A ground-state bootstrap for a spin-½ chain of period two with XXZ, YY and X terms

Each cell n ∈ ℤ has two spins ½, with Pauli matrices (Xₙ, Yₙ, Zₙ) and (X′ₙ, Y′ₙ, Z′ₙ), and

H = Σₙ [−X′ₙXₙ₊₁Z′ₙ₊₁ + 0.25 Y′ₙYₙ₊₁ − 1.5 YₙY′ₙ + Xₙ].

Without a trial state, bound ⟨YₙY′ₙ⟩ and the energy per cell, e, in every translation-invariant ground state.

Bounds are rounded outwards (lower ones down, upper ones up). Widths and percentages come from the printed bounds.

A ground state is stationary and no local operator A can lower its energy, so ⟨[H, A]⟩ = 0 and ⟨A†[H, A]⟩ ≥ 0. For example,

[H, Xₙ] = 2i(−0.25Y′ₙ₋₁Zₙ + 1.5ZₙY′ₙ),
[H, Zₙ] = 2i(−Yₙ + 0.25Y′ₙ₋₁Xₙ − 1.5XₙY′ₙ + X′ₙ₋₁YₙZ′ₙ),
[H, X′ₙ] = 2i(1.5YₙZ′ₙ − 0.25Z′ₙYₙ₊₁ − X′ₙ₋₁XₙY′ₙ),
[H, Z′ₙ] = 2i(−1.5YₙX′ₙ + 0.25X′ₙYₙ₊₁ + Y′ₙXₙ₊₁Z′ₙ₊₁).

A semidefinite program over locally translation-invariant density matrices on five spins (ordered 1, 1′, 2, …) gives only ⟨YₙY′ₙ⟩ ≥ −1. Each line adds one equation, or the real part of one inequality, rescaled and with its strings translated to the origin. It was picked for its gain and brevity, from up to 12 violated ones tried at that step. Its value at the previous optimum and the program's new bound follow.
- A = 2X₁ − iZ₁Y′₁: ⟨4X₁ − 30Y₁Y′₁ + 5Y′₁Y₂ − 4Y′₁Y′₂ − 4X′₁X₂Z′₂⟩ ≤ −24 (was 30.00), and now ⟨YₙY′ₙ⟩ ≥ 0.525.
- A = Y′₁Z₂: ⟨X₁ − 4Y′₁Y₂ − 6Y′₁X₂Y′₂ + 4X′₁X₂X′₂Z₃⟩ = 0 (was 2.69), and now ⟨YₙY′ₙ⟩ ≥ 0.553.
- A = Z′₁X₂Z′₂Y₃: ⟨4Y′₁Y₃ + Z′₁X₂X′₂ + 4Z′₁X₂Z′₂Z₃ − 6Y₁X′₁X₂Z′₂Y₃⟩ = 0 (was 1.79), and now ⟨YₙY′ₙ⟩ ≥ 0.555.
- A = 2X₁ + Y₁Y′₁ − 2iZ₁Y′₁: ⟨16X₁ − 28Y₁Y′₁ + 4Y′₁Y₂ − 4Y′₁Y′₂ − 10X′₁X₂Z′₂ − Y′₁X₂Y′₂ − 8X₁X′₁X₂Z′₂ − 4Z₁Z′₁X₂Z′₂⟩ ≤ −32 (was −31.74), and now ⟨YₙY′ₙ⟩ ≥ 0.566.

Starting afresh from ⟨YₙY′ₙ⟩ ≤ 1:
- A = 2Y₁ − iZ₁: ⟨20X₁ − 6Y₁Y′₁ + Y′₁Y₂ − 16X′₁Z′₂ − 20X′₁X₂Z′₂⟩ ≤ −16 (was −6.00), and now ⟨YₙY′ₙ⟩ ≤ 0.967.
- A = Z₁Y′₁: ⟨6X₁ + 4Y₁Y′₁ − Y′₁X₂Y′₂ + 4Z₁Z′₁X₂Z′₂⟩ = 0 (was 5.68), and now ⟨YₙY′ₙ⟩ ≤ 0.920.
- A = 2Y₁ − X₁Y′₁: ⟨4X₁ + 2Y₁Y′₁ + Y′₁Y₂ − 24X′₁X₂Z′₂ + 2Y′₁X₂Y′₂ − 8Z₁Z′₁X₂Z′₂⟩ ≤ 0 (was 1.67), and now ⟨YₙY′ₙ⟩ ≤ 0.914.
- A = Y₁X′₁X₂X′₂: ⟨4Y₁Y′₂ − 6Z′₁X₂X′₂ − 4Z₁X′₁X₂X′₂ + Y₁X′₁X₂Z′₂Y₃⟩ = 0 (was −0.92), and now ⟨YₙY′ₙ⟩ ≤ 0.911.

Starting afresh from e ≤ 2.551:
- A = X₁ + Y₁Y′₁ − 2iZ₁Y′₁: ⟨26X₁ − 34Y₁Y′₁ + 5Y′₁Y₂ − 4Y′₁Y′₂ − 20X′₁X₂Z′₂ − Y′₁X₂Y′₂ − 16X₁X′₁X₂Z′₂ − 4Z₁Z′₁X₂Z′₂⟩ ≤ −40 (was 77.80), and now e ≤ −0.909.
- A = Z′₁ − X₁Z′₁ − Z₁X′₁: ⟨2X₁ + 2Y₁Y′₁ − 5Y′₁Y₂ − 2Y₁Y₂ − 2Y′₁Y′₂ + 2X₁Y′₁Y₂ + 8X′₁X₂Z′₂ + Y′₁X₂Y′₂ − 8X₁X′₁X₂Z′₂ + 4Z₁Z′₁X₂Z′₂⟩ ≥ 0 (was −20.23), and now e ≤ −1.411.
- A = Z′₁ + 2iY₁X′₁ + 2Z₁X′₁: ⟨44X₁ − 38Y₁Y′₁ + 13Y′₁Y₂ − 4Y₁Y₂ + 8X₁Y′₁Y₂ − 4X′₁X₂Z′₂ + 2Y′₁X₂Y′₂ + 8Z₁Z′₁X₂Z′₂⟩ ≤ −56 (was −34.98), and now e ≤ −1.451.

The state may be averaged over complex conjugation and over the Pauli strings that commute with H, which settles many equations. With the remaining ones that fit the window (for single strings A within it), and the inequalities of all A on k adjacent spins, the bounds are as follows. Widths are those of e, relative to the estimate |e| ≈ 2.37584 from the trial state below.

spins | k | equations | ⟨YₙY′ₙ⟩ | e | width / |e| | time
4 | 1 | 1 | −0.164 to 0.927 | −2.658 to 0.001 | 112% | 0.09 s
5 | 2 | 10 | 0.570 to 0.894 | −2.550 to −1.805 | 31% | 0.3 s
6 | 3 | 40 | 0.649 to 0.770 | −2.4268 to −2.185 | 10% | 4 s

A matrix-product state of bond dimension 32 has ⟨YₙY′ₙ⟩ = 0.7238 and proves e ≤ −2.37584. On six spins:

conditions | ⟨YₙY′ₙ⟩
equations only | −0.904 to 0.904
equations, k = 1 | 0.116 to 0.865
equations, k = 2 | 0.643 to 0.827
equations, k = 3 | 0.649 to 0.770
e ≤ −2.37584 only | 0.548 to 0.841
equations, k = 3, e ≤ −2.37584 | 0.684 to 0.745

The interval from commutators, of width 0.121, is 2.4 times narrower than the one from the trial energy, of width 0.293. On six spins positivity alone gives e ≥ −2.4302, and commutators raise that to −2.4268, closing about 6% of its gap to −2.37584. Without a trial state, the best bounds are 0.649 ≤ ⟨YₙY′ₙ⟩ ≤ 0.770 and −2.4268 ≤ e ≤ −2.185. They come from the first table's row for six spins. The programs' certificates are not printed.